Limits on short-range order in an alloy on the strained honeycomb lattice

The infinite strained honeycomb lattice has sites (0,0), (0,2), repeated with periods (1,3) and (−1,3), with metric R² = 4x² + y². A fraction θ of the sites hold solute atoms (n = 1), and the rest host atoms (n = 0). Each symmetry class of pairs has a mean P = ⟨nᵢnⱼ⟩ and a Warren–Cowley parameter α = (P − θ²)/(θ − θ²).

class | R² | example | pairs per site
1 | 4 | (0,0) to (0,2) | 1/2
2 | 5 | (1,−1) to (0,0) | 1
4 | 16 | (0,0) to (2,0) | 1

Bound α₄ from both sides, over all arrangements with (θ, α₁, α₂) = (2/5, −0.35, 0.6), (1/2, −0.15, −0.6) or (1/5, 0.2, −0.25).

An inequality that holds in every state of a small cluster can be averaged over all the cluster's symmetry images. That makes it a linear constraint on the moments (θ, P₁, P₂, P₄) in any configuration, periodic or not. Below, a, b, c, … are the values on a cluster's sites, in order, and brackets give the classes of their pairs. Coexisting domains of periodic structures attain any weighted mean of their moments.

For (2/5, −0.35, 0.6), P = (4 + 6α)/25.
Trivially P₁ ≥ 0, so α₁ ≥ −2/3. Let I be the pure host, with moments (0, 0, 0, 0). Let II be solute atoms only where y ≡ 0 mod 3 (2-site cell), with moments (1/2, 0, 0, 1/2). The mixture (1/5) I + (4/5) II attains it.
On the pair a (0,0), b (0,2) [in class 1], L₁ = ⟨b(1−a)⟩ = θ − P₁ ≥ 0.
P₁ = θ − L₁ ≤ 2/5, so α₁ ≤ 1. Let III be the pure solute, with moments (1, 1, 1, 1). The mixture (3/5) I + (2/5) III attains it.

Now fix α₁ = −0.35, so that P₁ = 19/250.
Trivially P₂ ≥ 0, so α₂ ≥ −2/3. Let IV be solute atoms only where x ≡ 0 mod 3 (6-site cell), with moments (1/3, 1/3, 0, 0). The mixture (31/250) I + (57/250) IV + (81/125) II attains it.
On (1,−1), (0,0) [in class 2], L₂ = ⟨a(1−b)⟩ = θ − P₂ ≥ 0.
P₂ = θ − L₂ ≤ 2/5, so α₂ ≤ 1. Let V be solute atoms only where y ≡ 0, 5 mod 6 (4-site cell), with moments (1/2, 0, 1/2, 1/2). The mixture (69/250) I + (81/125) V + (19/250) III attains it.

Now fix α₂ = 0.6, so that P₁ = 19/250 and P₂ = 38/125.
On the triangle a (1,−1), b (0,0), c (2,0) [ab, ac in class 2; bc in 4], the integer N = b+c−a has ⟨N⟩ = θ and ⟨N²⟩ = 3θ − 4P₂ + 2P₄, so N(N−1) ≥ 0 gives L₃ = θ − 2P₂ + P₄ ≥ 0.
P₄ = 2P₂ + L₃ − θ ≥ 26/125, so α₄ ≥ 1/5. Let VI be solute atoms only where 6x + y ≡ 0, 3, 8, 9, 14, 17, 18, 23 mod 24 (16-site cell), with moments (1/2, 0, 1/4, 0). The mixture (69/250) I + (48/125) VI + (33/125) V + (19/250) III attains it.
On (0,0), (2,0) [in class 4], L₄ = ⟨b(1−a)⟩ = θ − P₄ ≥ 0.
P₄ = θ − L₄ ≤ 2/5, so α₄ ≤ 1. The mixture (69/250) I + (24/125) II + (57/125) V + (19/250) III attains it. These bounds on α₄ span 48% of a lone pair's range, −2/3 to 1. They rule out α₄ = 0.

For (1/2, −0.15, −0.6), P = (1 + α)/4, so P₁ = 17/80 and P₂ = 1/10.
On the sites of L₃, (a+b+c−1)(a+b+c−2) ≥ 0 gives L₅ = 1 − 3θ + 2P₂ + P₄ ≥ 0.
P₄ = 3θ + L₅ − 1 − 2P₂ ≥ 3/10, so α₄ ≥ 1/5. Let VII be solute atoms only where x ≡ 0 mod 2 (4-site cell), with moments (1/2, 1/2, 0, 1/2). The mixture (7/40) II + (2/5) VI + (17/40) VII attains it.
P₄ = θ − L₄ ≤ 1/2, so α₄ ≤ 1. The mixture (1/10) I + (23/40) II + (9/40) VII + (1/10) III attains it. These bounds on α₄ span 40% of a lone pair's range, −1 to 1. They rule out α₄ = 0.

For (1/5, 0.2, −0.25), P = (1 + 4α)/25, so P₁ = 9/125 and P₂ = 0.
Trivially P₄ ≥ 0, so α₄ ≥ −1/4. Let VIII be solute atoms only where 3x + y ≡ 0, 8 mod 9 (6-site cell), with moments (1/3, 0, 0, 0). The mixture (2/5) I + (48/125) VIII + (27/125) IV attains it.
P₄ = θ − L₄ ≤ 1/5, so α₄ ≤ 1. The mixture (3/5) I + (32/125) II + (18/125) VII attains it. These bounds on α₄ span 100% of a lone pair's range, −1/4 to 1.

The searches whose results were kept took under 0.01 s, with candidate clusters and inequalities already listed.